Josephson array at offset charge 1/2 on the face-centred cubic lattice: moment bootstrap

On the infinite face-centred cubic lattice, each site has a phase θ and an integer charge n = −i∂/∂θ. A site has 12 neighbours. With ν = n − 1/2 and θ_ij = θ_i − θ_j,
H = ½ Σ ν_i² + (1/18) Σ_⟨ij⟩ ν_i ν_j − 0.05 Σ_⟨ij⟩ cos θ_ij.
Bound the ground-state energy per site, e.

Bounds and proved ranges are rounded outwards (lower ends down, upper ends up). Gaps come from the rounded bounds.

A first lower bound is an uncertainty relation. Let C + iS = 0.05 Σ_j exp i(θ − θ_j) around a site, so that C² + S² ≤ 0.36. For A = ν − i(4/3)S, A†A ≥ 0 reads ν² ≥ (4/3)C − (16/9)S². Using 2ν_i ν_j ≥ −ν_i² − ν_j², a site's energy is at least (1/6)ν² − ½C ≥ (8/27)C² − (5/18)C − 8/75, so e ≥ −0.172. Using instead ν² ≥ 1/4 and C ≤ 0.6 gives −31/120.

Trial states give the upper bounds 0.0255 from a mean-field product with ⟨n⟩ = 0.50 and |⟨exp iθ⟩| = 0.64; 0.0232 from a product of clusters of 4 sites.

The bootstrap works with the moments of a large periodic lattice's ground state, which stays a ground state when averaged over the space group, complex conjugation, the global phase and (θ, ν) → (−θ, −ν). Let 1 be a neighbour of site 0, and average over the choices. Products are Weyl-ordered. Then
e = ½⟨ν²⟩ + (1/3)⟨ν₀ν₁⟩ − 0.3⟨cos(θ₀ − θ₁)⟩.
Minimizing this under constraints that the ground state obeys gives a lower bound. For any operators O, the matrix ⟨O†O′⟩ is positive (positivity), and ⟨[H, O]⟩ = 0 (stationarity). As no O can lower the energy, the matrix G(O, O′) = ½⟨O†[H, O′] + O′†[H, O]⟩ is positive too (stability). For example,
G(ν, ν) = 0.3⟨cos(θ₀ − θ₁)⟩
G(exp(iθ), exp(iθ)) = 1/2

The first rung is positivity for the operators 1, ν₀, and ν_j and exp ±iθ_0j for the 12 neighbours j of site 0. Later rungs add stationarity and stability, which grow with the moments in use, and these groups of operators (not counting any that the first rung has):
phases (13 operators): exp iθ within one step
doubles (24 operators): exp 2iθ_ij on bonds at site 0
kicks (74 operators): exp iθ_i times 1, ν_i, ν_j or exp iθ_ij on the same bonds
currents (48 operators): ν_i exp ±iθ_ij there
integers: ⟨O†N(N − 1)O′⟩ is positive for phase factors O, as N = n₀ or n₀ + n_j is a whole number
Each dual certificate is checked in interval arithmetic. Its residual is controlled by a priori bounds from ⟨ν²⟩ ≤ 3.1, which holds because e is at most the energy of n = 0.

Each row keeps the earlier constraints. Where there was a choice, the first column shows the gap that each candidate would leave, and the best was taken. Gaps to 0.0232 are relative to the best trial state's gain over the state n = 0, which is 5/24 − 0.0232 ≈ 0.1851.
gap if added | added | moments | largest matrix | e ≥ | gap | seconds (other candidates excluded)
– | first rung | 14 | 38 | −0.0674 | 49% | 0.03
phases 49%, doubles 42%, kicks 31%, currents 31%, integers 40%, stationarity 49%, stability 49% | kicks | 44 | 74 | −0.0343 | 31% | 0.07
phases 31%, doubles 31%, currents 31%, integers 21%, stationarity 31%, stability 30% | integers | 139 | 74 | −0.0162 | 21% | 0.1
phases 21%, doubles 21%, currents 18%, stationarity 21%, stability 21% | currents | 143 | 86 | −0.0102 | 18% | 0.2
phases 18%, doubles 17%, stationarity 18%, stability 18% | doubles | 148 | 110 | −0.0083 | 17% | 0.3
phases 17%, stationarity 17%, stability 17% | phases | 148 | 110 | −0.0083 | 17% | 0.3
stationarity 17%, stability 17% | stationarity | 148 | 110 | −0.0083 | 17% | 0.4
– | stability | 839 | 110 | −0.0083 | 17% | 9
The last rung has 29 stationarity equations. Its gap is 28% without integers, 21% without currents, 18% without doubles and still 17% without any one of stationarity, phases, stability or kicks.

Some optimal moments of the first and last rungs follow. They are uncertified, and quantities at an optimum use their unrounded values. Extremizing a moment on the last rung, with the energy held below the best trial state's, proves a range for it. A dash marks a first-rung moment that isn't in e, or a range that wasn't calculated.
moment | first rung | last rung | proved range
⟨ν²⟩ | 0.12 | 0.29 | 0.25 to 0.42
⟨cos(θ₀ − θ₁)⟩ | 0.42 | 0.45 | 0.26 to 0.54
⟨ν₀ν₁⟩ | −0.01 | −0.05 | −0.09 to 0.03
⟨cos(2θ₀ − 2θ₁)⟩ | – | 0.031 | –
In all, −0.0083 ≤ e ≤ 0.0232.

With kicks, integers, currents, doubles and phases added, at other Josephson couplings:
factor | e ≥ | trial state's e | ⟨ν²⟩
1/4 | 0.080 | 0.097 | 0.249 to 0.301
1/2 | 0.054 | 0.080 | 0.24 to 0.36
2 | −0.164 | −0.123 | 0.26 to 0.64
4 | −0.545 | −0.496 | 0.36 to 0.96